Raising a lower bound a few operators at a time: 4 electrons in 5 orbitals of Ge₂ at 2.75 Å

Ge₂, with its nuclei 2.75 Å apart along z. We keep 4 electrons in 5 atom-centred combinations of RHF/def2-TZVP orbitals, and freeze the other 60. They are 1 = s(Ge1), 2 = p(Ge1), 3 = p(Ge2), 4 = p′(Ge1), 5 = p′(Ge2).

Let a_p and b_p remove an up and a down electron from orbital p, and E_pq = a_p†a_q + b_p†b_q. Then H = Σ h_pq E_pq + ½ Σ (pq|rs) (E_pq E_rs − δ_qr E_ps) is defined by these rounded integrals, with h_pq = h_qp and (pq|rs) = (qp|rs) = (rs|pq). Any others are set to zero. That can drop small repulsion integrals, apart from their mean field, which we add to h. With that and the rounding, this H is only a model of the active space. Energies are in millihartree.
h11 = −1401, h22 = −1075, h33 = −772, h44 = −1092, h55 = −757, h23 = −32, h45 = −33
(11|11) = 424, (11|22) = 348, (11|33) = 162, (11|44) = 362, (11|55) = 157, (22|22) = 346, (22|33) = 182, (22|44) = 315, (22|55) = 173, (33|33) = 346, (33|44) = 173, (33|55) = 315, (44|44) = 365, (44|55) = 171, (55|55) = 365
(12|12) = 69, (14|14) = 75, (23|23) = 3, (24|24) = 20, (35|35) = 20
(11|23) = −9, (11|45) = −4, (22|23) = −2, (33|23) = −2, (44|23) = −3, (44|45) = −2, (55|23) = −3, (55|45) = −2
(12|13) = −7, (14|15) = −4, (24|35) = 2

E₀ is the lowest energy of this finite-basis H for 4 electrons with total spin 0. ⟨H⟩ is linear in the moments γ_pq = ⟨E_pq⟩ and Γ(pq|rs) = ⟨E_pq E_rs⟩ − δ_qr γ_ps, the spin-free one- and two-electron reduced density matrices (RDMs). As H is real, we can take the state to be real, with γ_pq = γ_qp and Γ(pq|rs) = Γ(rs|pq) = Γ(qp|sr). Minimizing ⟨H⟩ over all values of the moments that meet a chosen set of necessary conditions is a semidefinite program, and gives a lower bound (the variational 2-RDM method, or bootstrap).

Our operators are the excitations E_pq, the triplet excitations M_pq = √6 b_p†a_q, the singlet pairs S_pq = b_q a_p + b_p a_q, the triplet pairs T_pq = √6 a_q a_p, the hole pairs S† and T†, and c_p = √2 a_p and c†. The square roots only clear fractions. Averaging a state over all directions of its spin leaves γ and Γ unchanged, so we always do so, for trial states too. Then γ and Γ determine the averages of our operators' products. Normal ordering gives
⟨E_pq†E_rs⟩ = δ_pr γ_qs + Γ(qp|rs)
⟨M_pq†M_rs⟩ = 3δ_pr γ_qs − Γ(qp|rs) − 2Γ(qs|rp)
⟨S_pq†S_rs⟩ = Γ(pr|qs) + Γ(ps|qr)
⟨T_pq†T_rs⟩ = Γ(pr|qs) − Γ(ps|qr)
⟨c_p†c_q⟩ = γ_pq
For holes, add 2δ_pq w_rs + 2δ_rs w_pq − δ_ps w_rq − δ_rq w_ps to each Γ(pq|rs), where w = δ − γ.

The N-representability conditions that we impose are:
- Sum rules, two for the number of electrons and one for the total spin: R = Σ γ_pp − 4, R_pq = Σ_r Γ(pq|rr) − 3γ_pq and V_pq = Σ_r Γ(pr|rq) are zero.
- Box bounds: 0 ≤ γ_pp ≤ 2, 0 ≤ Γ(pp|qq) ≤ 4, and any other γ is within ±1 and Γ within ±2.
- ⟨A†A⟩ ≥ 0 for each single operator A above.
- The square O†O has ⟨O†O⟩ ≥ 0 for every real combination O of the operators in a chosen basis, so that their moment matrix ⟨A†B⟩ is positive semidefinite. It has a block for each type of operator, and the constant 1 counts as type E. Complete blocks give the P (S, T), Q (S†, T†) and G (E, M) conditions.

This H is small enough to diagonalize, so we do that first. To make a trial state, we take the main kets of the exact lowest state, and optimize and round their amplitudes. This trial state, which we don't normalize, gives an upper bound. In its kets, pq creates the singlet pair a_p†b_q† + a_q†b_p†, and pp creates a_p†b_p†.
ψ = 50|11 23⟩ + 23|11 33⟩ + 22|11 22⟩ − 16|11 45⟩ − 7|11 44⟩ − 7|11 55⟩ − 6|23 44⟩ − 3|22 33⟩ − 3|33 44⟩ − 2|22 44⟩ + 2|22 45⟩
Its energy is U ≈ −3140.662, and its correlation energy, counted from the determinant of its most occupied natural orbitals, is 44. The orbitals hold 1.97, 0.90, 0.92, 0.12 and 0.09 electrons. By the gap we mean U minus the lower bound, and by a gain or loss a rise or fall of the lower bound. We also solve with complete blocks beforehand, and use that bound and E₀ to judge our progress and decide when to stop.

We start with these operators in the basis:
Complete blocks: T†
The bound is then −3721.

At each step we look for single operators or small groups that would rule out the current minimizer, and shortlist them, mainly by cheap estimates that use ψ. We try each candidate by solving again, and keep the one that raises the bound most per operator. Those that we show or work through are picked afterwards: the winner, and a sample that favours large gains and violations. Choices are made before rounding, and ties or very near ties are broken arbitrarily. Gains, losses and computed bounds follow from the rounded gaps, so a very small gain or loss shows as zero. Moments, matrix entries, weights and other diagnostics are each rounded from unrounded values, so they can disagree in the last digits, or show as zero when small. Numbers are computed in floating point unless they are called proved. Proved bounds are rounded outwards, and the windows between them come from the printed numbers, as do percentages. By the minimizer we mean the optimal moments, taken near their analytic centre if they aren't unique.

In tables, O combines the new operators, and perhaps some already in the basis, so that its square has a negative average at the minimizer.

Steps 1 and 2, showing only what we keep:
step | gap | add | O | ⟨O†O⟩ | in ψ | gain
1 | 580 | S11, S22, S44 | S22 + S44 + 0.8 S11 | −19 | 1.9 | 280
2 | 300 | S45 | S45 − 0.9 S44 | −6.8 | 0.10 | 19

The dual solution is a certificate: it writes ⟨H⟩ as the bound plus nonnegative terms, such as weighted squares. A term's slack is its value in ψ, so the slacks add up to the gap and show where the bound, or ψ, falls short. In a tight certificate, an operator's square can therefore have a large weight only if the operator nearly annihilates ψ. A certificate's split into squares isn't unique, so squares that we quote in different places can come from different splits.

Step 3. The gap is 281.4. We try 22 candidates, and show 8.
Slack in each block or other part of the certificate, leaving out any that rounds to zero: box bounds 161, single operators 18, S 51, T† 51.
Terms with most slack, taking at most one from each block: the square of S22 + 0.59 S11 + 0.54 S44 − 0.1 S45 with weight 34 has 43; 20(2 + Γ(35|35)) has 39; the square of T24† + 0.86 T25† − 0.79 T34† − 0.76 T35† with weight 2.4 has 34.
(a) The minimizer has Γ(35|35) = −2 (−0.05 in ψ; coefficient 20 in ⟨H⟩, counting every term with this moment), Γ(33|33) = 0 and Γ(55|55) = 0. For O = S33 + S55,
⟨O†O⟩ = 2Γ(33|33) + 2Γ(55|55) + 4Γ(35|35) = 0.00 + 0.00 − 8.00 = −8.00, against 0.16 in ψ.
Adding S33 and S55 would constrain Γ(35|35), Γ(45|55) and Γ(23|23), whose box-bound terms have slack 39 + 8 + 6 = 53. They gain 54.0, and separately they gain 6.0 and 8.0.
(b) The minimizer has Γ(12|13) = 2 (0.06 in ψ; coefficient −14 in ⟨H⟩), Γ(24|35) = −2 (−0.24 in ψ; coefficient 4 in ⟨H⟩), Γ(14|15) = 1.23 (0.01 in ψ; coefficient −8 in ⟨H⟩), Γ(11|11) = 2, Γ(22|33) = 0, Γ(23|32) = 0, Γ(25|34) = −0.97, Γ(44|55) = 0.75 and Γ(45|54) = 0.75. For O = S23 − 0.7 S11 + 0.7 S45,
⟨O†O⟩ = [Γ(22|33) + Γ(23|32)] + 0.98Γ(11|11) + 0.49[Γ(44|55) + Γ(45|54)] − 2.8Γ(12|13) + 1.4[Γ(24|35) + Γ(25|34)] − 1.96Γ(14|15) = 0.00 + 1.96 + 0.74 − 5.60 − 4.16 − 2.41 = −9.47, against 2.7 in ψ.
Adding S23 would constrain Γ(12|13) and Γ(24|35), whose box-bound terms have slack 27 + 7 = 34. It gains 23.8.
(c) The minimizer has Γ(24|53) = −2 (0.00 in ψ; coefficient 4 in ⟨H⟩), γ33 = 0, γ44 = 0.95, γ55 = 0.77, Γ(24|42) = 0 and Γ(35|53) = 0. For O = E53 + 0.9 E24 + 0.9 E35,
⟨O†O⟩ = [γ33 + Γ(35|53)] + 0.81[γ44 + Γ(24|42)] + 0.81[γ55 + Γ(35|53)] + 1.8Γ(24|35) + 1.8Γ(35|35) + 1.62Γ(24|53) = 0.00 + 0.77 + 0.62 − 3.60 − 3.60 − 3.24 = −9.05, against 0.57 in ψ.
Adding E24, E35 and E53 would constrain Γ(35|35), Γ(24|53) and Γ(24|35), whose box-bound terms have slack 39 + 8 + 7 = 54. They gain 50.0.
Gains from other candidates: E35 and E53 → 34.4; M12 and M31 → 24.3; M22, M23 and M55 → 3.7; S33 → 6.0; S11† and S23† → 26.7.
We keep S33 and S55. The new certificate has S33 in the square of S33 + 0.12 S55 + …, with weight 41, and its cross terms with S33 supply all of the coefficient 20 of Γ(35|35) in ⟨H⟩.

Step 4. The gap is 227.4. We try 22 candidates, and show 8.
(a) The minimizer has Γ(12|13) = 2 (0.06 in ψ; coefficient −14 in ⟨H⟩), Γ(24|35) = −2 (−0.24 in ψ; coefficient 4 in ⟨H⟩), Γ(14|15) = 1.23 (0.01 in ψ; coefficient −8 in ⟨H⟩), Γ(11|11) = 2, Γ(22|33) = 0, Γ(23|32) = 0, Γ(25|34) = −0.98, Γ(44|55) = 0.76 and Γ(45|54) = 0.76. For O = S23 − 0.7 S11 + 0.7 S45,
⟨O†O⟩ = [Γ(22|33) + Γ(23|32)] + 0.98Γ(11|11) + 0.49[Γ(44|55) + Γ(45|54)] − 2.8Γ(12|13) + 1.4[Γ(24|35) + Γ(25|34)] − 1.96Γ(14|15) = 0.00 + 1.96 + 0.74 − 5.60 − 4.17 − 2.41 = −9.48, against 2.7 in ψ.
Adding S23 would constrain Γ(12|13) and Γ(24|35), whose box-bound terms have slack 27 + 7 = 34. It gains 27.8.
(b) The minimizer has γ11 = 2, γ22 = 0.27 and γ33 = 0.00. For O = S11† − 0.8 S23†,
⟨O†O⟩ = [4 − 4γ11 + 2Γ(11|11)] + 0.64[2 − γ22 − γ33 + Γ(22|33) + Γ(23|32)] − 3.2Γ(12|13) = 0.00 + 1.11 − 6.40 = −5.29, against 1.0 in ψ.
Adding S11† and S23† would constrain Γ(12|13), whose box-bound term has slack 27. They gain 26.6.
Gains from other candidates: E12 and E31 → 25.9; E42 and E53 → 12.4; M12 and M31 → 24.3; M22 and M23 → 3.4; T12 and T13 → 12.7; T24 and T35 → 21.6.
We keep S23, which takes a singlet pair from p(Ge1) and p(Ge2). The new certificate has S23 in the square of S23 − 0.53 S11 + 0.15 S45 + 0.08 S22 + …, with weight 6.7, and its cross terms with S23 supply all of the coefficient −14 of Γ(12|13) in ⟨H⟩.

Step 5. The gap is 199.6. We try 22 candidates, and show 11.
Slack by part: box bounds 56, single operators 5, S 81, T† 58.
(a) The minimizer has Γ(24|53) = −2 (0.00 in ψ; coefficient 4 in ⟨H⟩), Γ(23|54) = 1.00 (−0.01 in ψ; coefficient 0 in ⟨H⟩), Γ(22|55) = 0, Γ(25|52) = 0, Γ(33|44) = 0 and Γ(34|43) = 0. For O = T25 − T34,
⟨O†O⟩ = [Γ(22|55) − Γ(25|52)] + [Γ(33|44) − Γ(34|43)] − 2[Γ(23|54) − Γ(24|53)] = 0.00 + 0.00 − 6.00 = −6.00, against 0.07 in ψ.
Adding T25 and T34 gains 23.8.
(b) The minimizer has Γ(22|23) = −0.35 (0.33 in ψ; coefficient −4 in ⟨H⟩), γ23 = 0.99 (0.68 in ψ; coefficient −64 in ⟨H⟩), γ33 = 0.49 (0.92 in ψ), γ22 = 0.74, Γ(22|22) = 0.25, Γ(22|33) = 0.49 and Γ(23|32) = 0.49. For O = M23 − 0.8 M22,
⟨O†O⟩ = [3γ33 − 2Γ(22|33) − Γ(23|32)] + 0.64[3γ22 − 3Γ(22|22)] − 1.6[3γ23 − 3Γ(22|23)] = 0.00 + 0.94 − 6.43 = −5.49, against 0.26 in ψ.
Adding M22 and M23 gains 36.7.
(c) The minimizer has Γ(25|34) = 1.83 (−0.24 in ψ; coefficient 0 in ⟨H⟩), Γ(24|35) = −1.09 (−0.24 in ψ; coefficient 4 in ⟨H⟩), Γ(44|55) = 0.28 and Γ(45|54) = 0.28. For O = T23 + T45,
⟨O†O⟩ = [Γ(22|33) − Γ(23|32)] + [Γ(44|55) − Γ(45|54)] + 2[Γ(24|35) − Γ(25|34)] = 0.00 + 0.00 − 5.84 = −5.84, against 0.01 in ψ.
Adding T23 and T45 gains 5.6.
Gains from other candidates: E24 and E35 → 9.5; M22, M23 and M45 → 41.6; M23, M44 and M45 → 34.5; M32 and M33 → 18.7; M44 and M45 → 29.4; M54 and M55 → 24.2; T24 and T35 → 23.4; c4 and c5 → 11.3.
We keep M22 and M23. To see why M23 and M22 go together, note that M23|11 33⟩ = M22|11 23⟩. These kets have amplitudes 23 and 50 in ψ, so they cancel in M23 − 0.46 M22. Its square averages to 0.0001 in ψ, against 0.48 for M23 alone. The new certificate has M22 in the square of M23 − 0.93 M22, with weight 7.2, and its cross terms with M22 supply −40 of the coefficient −64 of γ23 in ⟨H⟩.

Step 6. The gap is 162.9. We try 22 candidates, and show 12.
Terms with most slack: the square of T24† − 0.98 T34† + 0.92 T25† − 0.92 T35† with weight 1.9 has 34; the square of S22 + 0.58 S44 + 0.53 S11 + 0.27 S33 + … with weight 34 has 33; 16(2 − Γ(11|45)) has 30.
(a) The minimizer has Γ(11|45) = 2 (0.13 in ψ; coefficient −8 in ⟨H⟩), Γ(14|51) = −0.99 (−0.07 in ψ; coefficient −8 in ⟨H⟩), Γ(11|44) = 1.17, Γ(11|55) = 0.88, Γ(14|41) = −0.58 and Γ(15|51) = −0.44. For O = T15 − 0.9 T14,
⟨O†O⟩ = [Γ(11|55) − Γ(15|51)] + 0.81[Γ(11|44) − Γ(14|41)] − 1.8[Γ(11|45) − Γ(14|51)] = 1.32 + 1.42 − 5.38 = −2.64, against 0.13 in ψ.
Adding T14 and T15 gains 15.8.
(b) The minimizer has Γ(12|31) = 1.01 (−0.67 in ψ; coefficient −14 in ⟨H⟩), γ11 = 2, γ33 = 0.37, Γ(11|11) = 2, Γ(11|23) = 2, Γ(22|33) = 0.01 and Γ(23|32) = 0.01. For O = M11 + 0.9 M23,
⟨O†O⟩ = [3γ11 − 3Γ(11|11)] + 0.81[3γ33 − 2Γ(22|33) − Γ(23|32)] − 1.8[Γ(11|23) + 2Γ(12|31)] = 0.00 + 0.87 − 7.24 = −6.37, against 0.39 in ψ.
Adding M11 gains 16.7.
(c) The minimizer has Γ(24|53) = −2 (0.00 in ψ; coefficient 4 in ⟨H⟩), γ55 = 0.44, Γ(23|54) = −1.00, Γ(44|55) = 0.04 and Γ(45|54) = 0.04. For O = M23 − M45,
⟨O†O⟩ = [3γ33 − 2Γ(22|33) − Γ(23|32)] + [3γ55 − 2Γ(44|55) − Γ(45|54)] + 2[Γ(23|54) + 2Γ(24|53)] = 1.08 + 1.20 − 10.00 = −7.72, against 0.52 in ψ.
Adding M45 gains 4.9.
Gains from other candidates: E24 and E35 → 6.0; E35, E42 and E53 → 11.1; E42 and E53 → 6.1; E54 and E55 → 7.3; M11, M32 and M54 → 28.8; M55 → 0.0; S12 and S13 → 16.1; S12† and S13† → 16.0; c4 and c5 → 16.2.
We keep M11, which flips the spin in s(Ge1). The new certificate has M11 in the square of M23 − 0.81 M22 + 0.23 M11, with weight 19, and its cross terms with M11 supply 14 of the coefficient 69 of Γ(12|21) in ⟨H⟩.

Step 7. The gap is 146.2. We try 22 candidates, and show 10.
(a) The minimizer has γ45 = 0.98 (0.07 in ψ; coefficient −66 in ⟨H⟩), γ44 = 0.35 and γ55 = 0.03. For O = c5 − 0.8 c4,
⟨O†O⟩ = γ55 + 0.64γ44 − 1.6γ45 = 0.03 + 0.22 − 1.57 = −1.32, against 0.06 in ψ.
Adding c4 and c5 gains 31.6.
(b) The minimizer has Γ(11|45) = 2 (0.13 in ψ; coefficient −8 in ⟨H⟩), Γ(14|51) = −0.80 (−0.07 in ψ; coefficient −8 in ⟨H⟩), Γ(11|44) = 0.56, Γ(11|55) = 0.03, Γ(14|41) = −0.30 and Γ(15|51) = 0.01. For O = T15 − 0.9 T14,
⟨O†O⟩ = [Γ(11|55) − Γ(15|51)] + 0.81[Γ(11|44) − Γ(14|41)] − 1.8[Γ(11|45) − Γ(14|51)] = 0.02 + 0.70 − 5.04 = −4.32, against 0.13 in ψ.
Adding T14 and T15 gains 26.2.
Gains from other candidates: E11 and E54 → 9.6; E24 and E35 → 8.2; E54 and E55 → 27.5; M32 → 8.5; M45 → 5.7; M54 → 0.0; S11†, S22† and S23† → 15.2; S11† and S23† → 8.9.
We keep c4 and c5. Note that c5|11 55⟩ = c4|11 45⟩. These kets have amplitudes −7 and −16 in ψ, so they cancel in c5 − 0.44 c4. Its square averages to 0.057 in ψ, against 0.092 for c5 alone. The new certificate has c4 in the square of c5 − 0.86 c4, with weight 24, and its cross terms with c4 supply −42 of the coefficient −66 of γ45 in ⟨H⟩.

Step 8. The gap is 114.6. We try 22 candidates, and show 6.
Terms with most slack: the square of S22 + 0.6 S11 + 0.59 S44 + 0.49 S33 + … with weight 19 has 34; 16(2 − Γ(11|45)) has 30; the square of M23 − 0.93 M22 + 0.26 M11 with weight 16 has 8.
The off-diagonal moments that lower the minimizer's energy most, relative to ψ, are Γ(12|12) = −0.72 (−0.04 in ψ; coefficient 69 in ⟨H⟩), Γ(14|14) = −0.54 (−0.21 in ψ; coefficient 75 in ⟨H⟩), Γ(14|41) = −0.41 (−0.09 in ψ; coefficient 75 in ⟨H⟩) and γ45 = 0.41 (0.07 in ψ; coefficient −66 in ⟨H⟩).
add | O | ⟨O†O⟩ | in ψ | gain
E24, E53 | E24 + E53 | −1.9 | 0.55 | 3.4
M32, M54 | M32 − M54 | −6.2 | 0.56 | 18.4
M45 | M23 − M45 | −7.0 | 0.52 | 17.9
M54 | M11 + 0.9 M54 | −5.8 | 0.10 | 14.2
S14, S15 | S14 − S15 | −5.1 | 0.05 | 17.0
S14†, S15† | S14† − S15† | −4.9 | 0.03 | 17.0
We keep M45, which moves an electron from p′(Ge2) to p′(Ge1) and flips its spin. Since M45 takes an electron from the nearly empty p′(Ge2), it nearly annihilates ψ, and its square averages to only 0.044 there. The new certificate has M45 in the square of M11 + 0.47 M45 − 0.25 M23, with weight 5.6, and its cross terms with M45 supply −5.3 of the coefficient −8 of Γ(11|45) in ⟨H⟩.

If a square averages to −v at the minimizer, forcing it up to zero should raise the bound by about kv²/2, where k is its stiffness. A new operator often gains more than that, since it allows other squares too. One extra solve gives the stiffness of every square: 1/k = gᵀ(∇²Φ)⁻¹g, where g is the gradient of that average with respect to the independent moments, and Φ = −μ Σ log det is the interior-point solver's barrier, summed over the blocks and scalar inequalities, at the central path's point with μ = gap/200. These estimates can be a poor guide, so we leave them out at steps where box bounds account for much of the gap.

Step 9. The gap is 96.7. We try 22 candidates, and show 8.
(a) The minimizer has Γ(34|53) = 0.99 (0.00 in ψ; coefficient 0 in ⟨H⟩), γ45 = 0.58 (0.07 in ψ; coefficient −66 in ⟨H⟩), γ44 = 0.53, γ55 = 0.63, Γ(34|43) = 0.15 and Γ(35|53) = 0. For O = E34 − E35,
⟨O†O⟩ = [γ44 + Γ(34|43)] + [γ55 + Γ(35|53)] − 2[γ45 + Γ(34|53)] = 0.68 + 0.63 − 3.14 = −1.83, against 0.06 in ψ.
Adding E34 and E35 would give the enlarged matrix the lowest eigenvalue −0.92, whose eigenvector's square has stiffness 8.2, which suggests a gain of 3.5. They gain 0.4. The new minimizer satisfies this square mainly by moving Γ(34|53) from 0.99 to 0.09.
(b) The minimizer has Γ(44|45) = −0.14 (0.03 in ψ; coefficient −4 in ⟨H⟩), Γ(44|44) = 0.19, Γ(44|55) = 0.10 and Γ(45|54) = 0.10. For O = M44 − 0.9 M45,
⟨O†O⟩ = [3γ44 − 3Γ(44|44)] + 0.81[3γ55 − 2Γ(44|55) − Γ(45|54)] − 1.8[3γ45 − 3Γ(44|45)] = 1.02 + 1.29 − 3.89 = −1.58, against 0.09 in ψ.
Adding M44 would give eigenvalue −1.2 and stiffness 1.2, so we expect 0.9. It gains 9.1.
(c) The minimizer has Γ(24|35) = −1.40 (−0.24 in ψ; coefficient 4 in ⟨H⟩), Γ(24|53) = −1.15 (0.00 in ψ; coefficient 4 in ⟨H⟩), γ33 = 0.47, Γ(24|42) = 0 and Γ(35|35) = 0.00. For O = E24 + 0.8 E53 + 0.6 E35,
⟨O†O⟩ = [γ44 + Γ(24|42)] + 0.64[γ33 + Γ(35|53)] + 0.36[γ55 + Γ(35|53)] + 1.6Γ(24|35) + 1.2Γ(24|53) + 0.96Γ(35|35) = 0.53 + 0.30 + 0.23 − 2.24 − 1.38 + 0.00 = −2.56, against 0.30 in ψ.
Adding E24, E35 and E53 would give eigenvalue −1.3 and stiffness 18, so we expect 15. They gain 6.4.
Gains from other candidates: E24 and E53 → 3.4; M33 → 2.9; S11†, S22† and S23† → 4.2; T23 and T45 → 5.2; T25 and T34 → 3.5.
We keep M44, which flips the spin in p′(Ge1). Note that M45|11 55⟩ = M44|11 45⟩. These kets have amplitudes −7 and −16 in ψ, so they cancel in M45 − 0.44 M44. Its square averages to 0.00069 in ψ, against 0.044 for M45 alone. The new certificate has M44 in the square of M45 − 0.95 M44 + 0.22 M11 − 0.05 M22, with weight 13.

Step 10. The gap is 87.6. We try 22 candidates, and show 7.
Slack by part: single operators 5, M 10, S 63, T† 10.
Gains from some candidates: E24, E35 and E53 → 7.0; E35, E42 and E53 → 6.9; M33 → 0.5; M54 → 0.3; M55 → 0.5; S11†, S22†, S23† and S44† → 12.9; T23 and T45 → 6.0.
A larger group can help where its members can't. So when progress is slow, we may also add many of a block's operators at once, and repeatedly drop those that the certificate needs least. Of the groups along the way that are small enough for one step (never over 14) and keep over 15% of the gain that the pruning starts with, we take the one that gains most per operator. Blocks that are hardly violated or lack fewer than four operators are left out. A dash means that the operators added gain too little to be worth pruning, or that pruning left no such group.
block | lowest eigenvalue if complete | missing operators | gain from all | group left by pruning | its gain | per operator
E | −2.3 | 26 | 58.6 | 1, E12, E14, E21, E22, E33, E41, E45, E54, E55 | 32.0 | 3.2
M | −3.3 | 20 | 29.2 | M33, M54 | 8.3 | 4.2
S | −1.1 | 8 | 24.6 | S12, S13, S14, S15, S24, S25, S34, S35 | 24.6 | 3.1
S† | −1.3 | 15 | 17.0 | S11†, S22†, S44† | 12.5 | 4.2
T | −3.0 | 10 | 10.0 | T12, T13, T14, T15, T23, T24, T25, T34, T35, T45 | 10.0 | 1.0
We keep S11†, S22† and S44†.

Step 11. The gap is 75.1. We try 23 candidates, and show 5.
Terms with most slack: the square of S33 − 0.25 S55 + 0.12 S22 + 0.04 S45 + … with weight 36 has 15; the square of M22 − 0.87 M23 − 0.3 M11 + 0.1 M44 + … with weight 18 has 14.
Off the diagonal, the energy is lowered most by γ45 = 0.59 (0.07 in ψ; coefficient −66 in ⟨H⟩), Γ(12|12) = −0.30 (−0.04 in ψ; coefficient 69 in ⟨H⟩), Γ(14|41) = −0.28 (−0.09 in ψ; coefficient 75 in ⟨H⟩) and Γ(14|14) = −0.39 (−0.21 in ψ; coefficient 75 in ⟨H⟩).
Gains from some candidates: E34, E35 and E42 → 5.6; S23† → 0.4; S45† → 3.1; T14 and T15 → 3.3; T25 and T34 → 3.2.
We again try pruning whole blocks.
block | lowest eigenvalue if complete | missing operators | gain from all | group left by pruning | its gain | per operator
E | −2.1 | 26 | 60.2 | 1, E33, E45, E54, E55 | 31.5 | 6.3
M | −2.6 | 20 | 26.3 | M32, M33, M54, M55 | 9.9 | 2.5
S | −0.59 | 8 | 35.7 | S12, S13, S14, S15, S24, S25, S34, S35 | 35.7 | 4.5
S† | −1.0 | 12 | 4.5 | – | – | –
T | −2.4 | 10 | 15.8 | T12, T13, T14, T15, T23, T24, T25, T34, T35, T45 | 15.8 | 1.6
We keep the constant, E33, E45, E54 and E55.

Step 12. The gap is 43.6. We try 23 candidates, and show 9.
(a) The minimizer has Γ(23|54) = 1.56 (−0.01 in ψ; coefficient 0 in ⟨H⟩), γ33 = 0.80, γ55 = 0.19, Γ(23|32) = 0.40 and Γ(45|54) = 0.04. For O = E45 − 0.7 E23,
⟨O†O⟩ = [γ55 + Γ(45|54)] + 0.49[γ33 + Γ(23|32)] − 1.4Γ(23|54) = 0.23 + 0.59 − 2.18 = −1.36, against 1.0 in ψ.
Adding E23 would give eigenvalue −1.2 and stiffness 1.0, so we expect 0.7. It gains 3.6.
(b) The minimizer has Γ(25|34) = 1.28 (−0.24 in ψ; coefficient 0 in ⟨H⟩), Γ(24|35) = −1.28 (−0.24 in ψ; coefficient 4 in ⟨H⟩), Γ(22|33) = 0.40 and Γ(44|55) = 0.04. For O = T23 + T45,
⟨O†O⟩ = [Γ(22|33) − Γ(23|32)] + [Γ(44|55) − Γ(45|54)] + 2[Γ(24|35) − Γ(25|34)] = 0.00 + 0.00 − 5.12 = −5.12, against 0.01 in ψ.
Adding T23 and T45 would give eigenvalue −2.6 and stiffness 12, so we expect 41. They gain 5.0.
(c) The minimizer has Γ(24|35) = −1.28 (−0.24 in ψ; coefficient 4 in ⟨H⟩) and Γ(25|53) = 0.72 (0.00 in ψ; coefficient 0 in ⟨H⟩). For A = E53, B = E24 and C = E52,
⟨A†A⟩ = γ33 + Γ(35|53) = 0.80
⟨A†B⟩ = Γ(24|35) = −1.28, ⟨B†B⟩ = γ44 + Γ(24|42) = 0.38
⟨A†C⟩ = γ23 + Γ(25|53) = 1.40, ⟨B†C⟩ = Γ(24|25) = −0.04, ⟨C†C⟩ = γ22 + Γ(25|52) = 0.81
So O = A + 0.8B − 0.7C has ⟨O†O⟩ = −2.5, against 0.21 in ψ.
Adding E24, E52 and E53 would give eigenvalue −1.2 and stiffness 29, so we expect 21. They gain 7.6, though none of them helps alone.
Gains from other candidates: M33 → 4.4; M55 → 4.4; S25 and S35 → 4.3; S23† → 0.3; S33† → 0.1; T25 and T34 → 3.1.
We keep M33, which flips the spin in p(Ge2). The sum M22 + M33 is √6 times the spin-lowering operator of p(Ge1) and p(Ge2) together, whose spins largely cancel: its square averages to 0 in ψ, against 2.3 for M33 alone. The new certificate has M33 in the square of M23 − 0.99 M22 − 0.77 M11 − 0.39 M33 + …, with weight 10.

Step 13. The gap is 39.2. We try 23 candidates, and show 11.
Slack by part: single operators 1.7, E 15.8, M 3.8, S 8.6, S† 1.2, T† 8.1.
Terms with most slack: the square of E55 + 0.82 E33 − 0.25 E54 − 0.89 + … with weight 142 has 16; the square of S22 − 0.75 S23 + 0.27 S44 + 0.17 S11 + … with weight 26 has 7.
(a) The minimizer has Γ(14|15) = 0.316 (0.01 in ψ; coefficient −8 in ⟨H⟩), γ11 = 1.939, γ44 = 0.39, γ55 = 0.34, Γ(11|11) = 1.938, Γ(44|55) = 0.06 and Γ(45|54) = 0.06. For O = S11† − 0.4 S45†,
⟨O†O⟩ = [4 − 4γ11 + 2Γ(11|11)] + 0.16[2 − γ44 − γ55 + Γ(44|55) + Γ(45|54)] − 1.6Γ(14|15) = 0.120 + 0.222 − 0.506 = −0.164, against 0.35 in ψ.
Adding S45† would give eigenvalue −0.18 and stiffness 28, so we expect 0.5. It gains 0.8.
(b) The minimizer has Γ(25|34) = 1.38 (−0.24 in ψ; coefficient 0 in ⟨H⟩), Γ(24|35) = −1.38 (−0.24 in ψ; coefficient 4 in ⟨H⟩), Γ(22|33) = 0.27 and Γ(23|32) = 0.27. For O = T23 + T45,
⟨O†O⟩ = [Γ(22|33) − Γ(23|32)] + [Γ(44|55) − Γ(45|54)] + 2[Γ(24|35) − Γ(25|34)] = 0.00 + 0.00 − 5.52 = −5.52, against 0.01 in ψ.
Adding T23 and T45 would give eigenvalue −2.8 and stiffness 14, so we expect 55, except that a gain can't exceed the gap. They gain 5.4.
Gains from other candidates: E23 → 2.3; E24 and E35 → 1.8; E24 and E53 → 3.4; E32 → 2.6; E35 and E42 → 3.5; M32 → 2.2; M34 and M52 → 2.9; S23† → 0.2; T24 and T35 → 0.2.
We keep T23 and T45.

Step 14. The gap is 33.8. We try 22 candidates.
Off the diagonal, the energy is lowered most by Γ(14|41) = −0.33 (−0.09 in ψ; coefficient 75 in ⟨H⟩), γ45 = 0.21 (0.07 in ψ; coefficient −66 in ⟨H⟩) and Γ(12|12) = −0.13 (−0.04 in ψ; coefficient 69 in ⟨H⟩).
As a check, we then solve for each operator not yet in block E, with these gains: E11 → 0.0; E12 → 0.0; E13 → 0.0; E14 → 0.0; E15 → 0.0; E21 → 0.0; E22 → 0.7; E23 → 2.4; E24 → 0.0; E25 → 0.0; E31 → 0.0; E32 → 2.7; E34 → 0.0; E35 → 0.0; E41 → 0.0; E42 → 0.0; E43 → 0.0; E44 → 0.8; E51 → 0.0; E52 → 0.0; E53 → 0.0.
And for each not yet in block S†: S12† → 0.0; S13† → 0.0; S14† → 0.0; S15† → 0.0; S23† → 0.3; S24† → 0.0; S25† → 0.0; S33† → 0.1; S34† → 0.0; S35† → 0.0; S45† → 0.8; S55† → 0.2.
The best of these is also the best of our candidates. We keep E32, which moves an electron from p(Ge1) to p(Ge2). Note that E33|11 33⟩ = E32|11 23⟩. These kets have amplitudes 23 and 50 in ψ, so they cancel in E33 − 0.46 E32. Its square averages to 0.49 in ψ, against 1.1 for E33 alone. The new certificate has E32 in the square of E33 − 0.75 E32 + 0.55 E54 − 0.34, with weight 2.4, and its cross terms with E32 supply −3.6 of the coefficient −4 of Γ(23|33) in ⟨H⟩.

Step 15. The gap is 31.1. We try 22 candidates, and show 10.
(a) The minimizer has γ55 = 0.305 (0.09 in ψ), Γ(23|33) = 0.13 (0.35 in ψ; coefficient −4 in ⟨H⟩), Γ(23|32) = 0.29 (0.75 in ψ; coefficient 3 in ⟨H⟩), γ23 = 0.63, γ33 = 0.707, Γ(23|55) = 0.02, Γ(33|33) = 0.06, Γ(33|55) = 0 and Γ(55|55) = 0.01. For O = E33 + E55 + 0.6 E23 − 1.3,
⟨O†O⟩ = [γ33 + Γ(33|33)] + [γ55 + Γ(55|55)] + 0.36[γ33 + Γ(23|32)] + 1.69 + 2Γ(33|55) + 1.2Γ(23|33) − 2.6γ33 + 1.2Γ(23|55) − 2.6γ55 − 1.56γ23 = 3.13 (diagonal) − 3.43 (cross terms) = −0.30, against 0.21 in ψ.
Adding E23 would give eigenvalue −0.080 and stiffness 300, so we expect 1.0. It gains 7.5.
(b) The minimizer has Γ(25|53) = 0.39 (0.00 in ψ; coefficient 0 in ⟨H⟩) and Γ(24|52) = −0.34 (0.00 in ψ; coefficient 0 in ⟨H⟩). For A = T25, B = T24 and C = T35,
⟨A†A⟩ = Γ(22|55) − Γ(25|52) = 0.03
⟨A†B⟩ = Γ(22|45) − Γ(24|52) = 0.43, ⟨B†B⟩ = Γ(22|44) − Γ(24|42) = 0.10
⟨A†C⟩ = Γ(23|55) − Γ(25|53) = −0.37, ⟨B†C⟩ = Γ(23|45) − Γ(25|43) = 0.31, ⟨C†C⟩ = Γ(33|55) − Γ(35|53) = 0
So O = A − 0.9B + 0.9C has ⟨O†O⟩ = −1.8, against 0.04 in ψ.
Adding T24, T25 and T35 would give eigenvalue −0.70 and stiffness 0.60, so we expect 0.1. They gain 2.8, though none of them helps alone.
Gains from other candidates: E44 → 0.6; M32 → 2.5; M32, M54 and M55 → 3.4; S25, S34 and S35 → 4.4; S25 and S35 → 3.3; S34 and S35 → 0.8; S45† → 0.6; T25 and T34 → 0.7.
We keep E23, which moves an electron from p(Ge2) to p(Ge1).

Steps 16 to 21, showing only what we keep:
step | gap | add | O | ⟨O†O⟩ | in ψ | gain
16 | 23.59 | S23† | S11† − 0.6 S23† | −0.90 | 0.53 | 4.27
17 | 19.32 | E44 | E45 − 0.8 E23 − 0.7 E44 + 0.5 E55 | −0.20 | 1.2 | 1.75
18 | 17.57 | S45† | S11† − 0.5 S45† | −0.45 | 0.52 | 1.70
19 | 15.87 | S25, S34, S35 | S35 − 0.5 S34 − 0.3 S25 | −0.72 | 0.002 | 3.61
20 | 12.26 | S24 | S24 + S35 | −1.0 | 0.01 | 1.09
21 | 11.17 | E11 | E44 − 0.8 E45 + 0.5 E11 + 0.4 E23 − 1.3 | −0.065 | 0.25 | 1.48

With 35 operators added, the bound is −3150.35 and the gap is 9.69. We stop here to keep the program small.

To judge what completing one block would gain, we can add up kv²/2 over the negative eigenvectors that it would have at the last minimizer:
block | lowest eigenvalue | Σ kv²/2 | gain
E | −0.12 | 0.76 | 0.69
M | −0.26 | 0.59 | 1.01
S | 0 | 0 | 0.00
S† | −0.057 | 0.24 | 0.64
T | −0.47 | 1.3 | 4.71
Completing every block, which gives all of P, Q and G, would leave a gap of 3.74. Adding the T1 and T2 conditions as well, ⟨O†O + OO†⟩ ≥ 0 for every cubic O, would leave 0.356.

To see which of the first 18 choices still matter, we take each out of the final basis in turn:
operators | gain when added | loss if removed now
S11, S22, S44 | 280 | 16.50
S45 | 19 | 3.66
S33, S55 | 54.0 | 49.0
S23 | 27.8 | 5.59
M22, M23 | 36.7 | 8.94
M11 | 16.7 | 11.60
c4, c5 | 31.6 | 0.00
M45 | 17.9 | 4.62
M44 | 9.1 | 0.58
S11†, S22†, S44† | 12.5 | 41.2
1, E33, E45, E54, E55 | 31.5 | 40.3
M33 | 4.4 | 0.11
T23, T45 | 5.4 | 5.73
E32 | 2.7 | 6.60
E23 | 7.5 | 10.25
S23† | 4.27 | 5.33
E44 | 1.75 | 2.94
S45† | 1.70 | 0.94

Every eigenstate is also stationary, with ⟨[H, E_pq]⟩ = 0, which is linear in the same moments.
This is what the most violated of these conditions would have gained at step 2, where the gap was 300 and our choice gained 19:
condition | value at the minimizer | gain
⟨[H, E23]⟩ = 0 | 175 | 0
⟨[H, E45]⟩ = 0 | 227 | 1
Imposing them for all p and q gains 1 at that step, 0.01 with the final basis, and 0.00 with complete blocks.

For a proof in whole numbers, we take the conditions that we chose, and leave out operators or split blocks wherever that loses little. We then search for whole numbers near their sum-of-squares certificate for 20⟨H⟩, by lattice reduction and simulated annealing, having found nothing good enough for 2⟨H⟩, 4⟨H⟩ or 10⟨H⟩. Each Gram matrix Z below is given by its lower triangle. It is positive semidefinite, since in Gaussian elimination every pivot is positive, and so Σ Z_AB ⟨A†B⟩ ≥ 0.

1: 5060
E33: −3667 2986
E55: −3136 2725 2614
E44: −817 281 46 468
E23: −1040 729 603 201 219
E45: 91 183 310 −280 −44 214
E32: 801 −607 −513 −116 −166 3 138
E11: −514 219 101 229 117 −127 −72 126
E54: 85 −178 −245 121 −3 −104 10 49 66
Pivots: 5060, 329, 48, 20, 1.1, 2.5, 0.29, 0.05, 0.86

M11: 996
M45: 83 38
M23: 141 −6 31
M44: −52 −26 5 18
M22: −100 5 −22 −4 16
Pivots: 996, 31, 0.90, 0.18, 0.16

S55: 425
S33: 100 212
S44: 52 0 183
S45: −136 0 −58 112
S22: 0 98 45 5 109
S23: 0 −110 11 19 −72 98
S11: 0 0 22 −8 7 −2 3
Pivots: 425, 188, 176, 54, 43, 0.54, 0.05

S35: 507
S24: 0 371
S34: −86 −94 49
S25: −104 −76 28 45
Pivots: 507, 371, 11, 0.63

S11†: 2172
S44†: 353 58
S22†: 338 55 53
S23†: −68 −11 −10 3
S45†: −32 −5 −5 1 1
Pivots: 2172, 0.63, 0.39, 0.02, 0.38

T23: 369
T45: 20 259
Pivots: 369, 258

T13†: 47
T12†: −38 31
Pivots: 47, 0.28

Single squares, with |O|² = O†O: 1234|S14†|² + 902|S12†|²
Sum rules: −11020 R + 2675 R11 + 3152 R22 − 92 R23 + 80 R33 + 2769 R44 + 162 R45 + 263 R55 + 77 V11 + 32 V22 + 208 V23 − 30 V33 − 19 V44 + 172 V45 − 77 V55
Subtract the averages of all these from 20⟨H⟩. For example, these coefficients of 20⟨H⟩ split as follows:
γ23: −1280 = −1692 (E) − 132 (M) + 40 (S†) + 228 (T†) + 276 (sum rules)
γ45: −1320 = −698 (E) − 156 (M) + 20 (S†) − 486 (sum rules)
Γ(11|23): −360 = 90 (E) − 282 (M) − 76 (T†) − 92 (sum rules)
Γ(12|21): 1380 = 400 (M) + 902 (single squares) − 31 (T†) + 109 (sum rules)
Γ(12|31): −280 = −564 (M) + 76 (T†) + 208 (sum rules)
Γ(14|14): 1500 = 88 (S) + 1412 (S†)
Γ(14|41): 1500 = 208 (M) + 1234 (single squares) + 58 (sum rules)
The remainder is −63020 − 3γ11 + 4Γ(44|44), which by the box bounds is at least −63026.
So E₀ ≥ −63026/20. The computed bound was −3150.35, so this shorter proof gives up 0.95.

With the trial state, we have proved −3151.30 ≤ E₀ ≤ −3140.66, a window of 10.64, or 24% of ψ's correlation energy. Our earlier diagonalization gave E₀ ≈ −3140.94, so the lower bound is off by 10.36 and the upper by 0.28.